Stretching zero-point energy of 2-methyl-1,3,4-oxadiazole

Consider the 4 bonds to hydrogen of 2-methyl-1,3,4-oxadiazole (SMILES Cc1nnco1), leaving out all other motion: 1 and 2 are C–H (1.102 Å, a = 1.93 Å⁻¹); 3 is C–H (1.097 Å, a = 1.91 Å⁻¹); 4 is C–H (1.088 Å, a = 1.88 Å⁻¹). With Δrᵢ a bond's extension and aᵢ its Morse parameter, let xᵢ = aᵢΔrᵢ ∈ ℝ, pᵢ = −i∂/∂xᵢ and yᵢ = 1 − exp(−xᵢ). Wilson's kinetic matrix and B3LYP/def2-SVP force constants, rounded and without couplings under 0.4%, give symmetric matrices g and f. In cm⁻¹, H = p·gp + y·fy, with

p·gp = 67.5(p₁² + p₂²) + 66.1p₃² + 64.1p₄² − 3.2p₁p₂ − 3.4(p₁p₃ + p₂p₃),
y·fy = 35800(y₁² + y₂²) + 37800y₃² + 42100y₄² + 420y₁y₂.

Bound its lowest eigenvalue E. All claims are about this model, not about experiment.

Bounds, including any figure marked "at least", are rounded outwards (lower ones down, upper ones up); within lower bounds, ε and d·η/2 are rounded up, and the bonds' energies down, while the full N is shrunk slightly. The percentages below come from the printed numbers.

Uncoupled, each bond would be a Morse oscillator with energy √(gᵢᵢfᵢᵢ) − gᵢᵢ/4, in all 2·1537.6346 + 1564.1647 + 1626.7197 = 6266.1536. Since |2gᵢⱼpᵢpⱼ| ≤ ε(gᵢᵢpᵢ² + gⱼⱼpⱼ²) for ε = |gᵢⱼ|/√(gᵢᵢgⱼⱼ), and likewise for f, paying for the cross terms leaves the shares (0.95, 0.95, 0.948, 1) of the gᵢᵢ and (0.994, 0.994, 1, 1) of the fᵢᵢ. So E ≥ 2·1494.56 + 1523.37 + 1626.71 = 6139.2, and with one quantum in bond 1 the next level is at least 9032.14.

Completing a square with any vector field F(x) gives p·gp ≥ div F − F·g⁻¹F. Take F = N(y − η) for a matrix N with diagonal d, so that div F = Σdᵢ(1 − yᵢ), and put η = f⁻¹d/2. What remains is a quadratic form, and

E ≥ tr N − d·η/2 whenever f − Nᵀg⁻¹N ⪰ 0.

For N = diag(1520.1, 1520.1, 1540.2, 1642.7) that matrix has the pivots 1520, 1270, 3.02, 2.29, and E ≥ 6223.1 − 63.80. The choice N = √(gf) makes the matrix vanish. Its trace is half the sum of the harmonic frequencies 3051.0, 3136.4, 3190.3, 3285.5, which before their rounding is at least 6331.5958. It has d = (1554.21, 1554.21, 1580.43, 1642.74) and η = (0.0216, 0.0216, 0.0209, 0.0195), whose unrounded values give d·η/2 ≤ 66.0849. A rounded version that passes the test exactly is N = [1554.2, −14, −20.59, 0; −14, 1554.2, −20.59, 0; −19.62, −19.62, 1580.43, 0; 0, 0, 0, 1642.74], which gives 6265.485.

From above, take the product of exp(−bᵢ(1 − mᵢ)xᵢ + bᵢyᵢ), with b = (23.03, 23.03, 23.91, 25.63) and means ⟨y⟩ = m = (0.0216, 0.0216, 0.0209, 0.0195). Its energy is 3100.080 (kinetic) + 3100.148 (variances) + 66.122 (m·fm). Ritz's method multiplies it by polynomials in y. Each distance below is to the best opposite bound, 6265.517186 or 6265.517187, relative to the anharmonic correction 66.0849.

method | bound | distance | time
N diagonal | ≥ 6159.30 | 161% | 20 ms
N on bonds that meet (10 entries) | ≥ 6265.5109 | 0.0095% | 30 ms
N full (16 entries) | ≥ 6265.5109 | 0.0095% | 5 ms
degree 0 (1 function) | ≤ 6266.36 | 1.3% | 20 ms
degree 2 (15 functions) | ≤ 6265.530 | 0.019% | 20 ms
degree 4 (70 functions) | ≤ 6265.517206 | 3.0×10⁻⁵% | 20 ms
degree 6 (210 functions) | ≤ 6265.517187 | 1.5×10⁻⁶% | 40 ms

Temple's inequality, with the variance 0.001145 at degree 6 and the next level's bound 9032.14, gives E ≥ 6265.517186. That beats the full N. So 6265.517186 ≤ E ≤ 6265.517187 for 2-methyl-1,3,4-oxadiazole, and the uncoupled value is too high by at least 0.63.

Forcing some entries of N to zero, and maximizing its trace again, shows what the 4 kinds of pair with the largest |NᵢⱼNⱼᵢ| are worth; the loss is the fall in the lower bound. Couplings are relative to the geometric mean of the diagonal, and the correlation of the y's is the Ritz state's.

pairs | bonds | in g | in f | correlation | loss
(1,3) (2,3) | C–H, C–H | −0.025 | 0 | −0.013 | 56
(1,2) | C–H, C–H | −0.024 | 0.006 | −0.015 | 27
(1,4) (2,4) | C–H, C–H | 0 | 0 | 0.000 | <0.3
(3,4) | C–H, C–H | 0 | 0 | 0.000 | <0.3

For other masses, recalculate the full N, and the Ritz value at degree 6 with b and m adapted to the new g. A deuteron on bond 1 makes g₁₁ = 36.37 and 5859.5167 ≤ E ≤ 5859.5241. A deuteron on bond 3 makes g₃₃ = 35.61 and 5852.3470 ≤ E ≤ 5852.3546. A deuteron on bond 4 makes g₄₄ = 34.56 and 5836.3752 ≤ E ≤ 5836.3814. In this model deuterium therefore prefers bond 4 (C–H), by at least 15 cm⁻¹.

Gaps and ratios use the printed bounds unless stated. Intermediate decimals and uncertified values are each rounded from full precision. The final lower bound is from Temple's inequality. The rounded N that is printed proves less.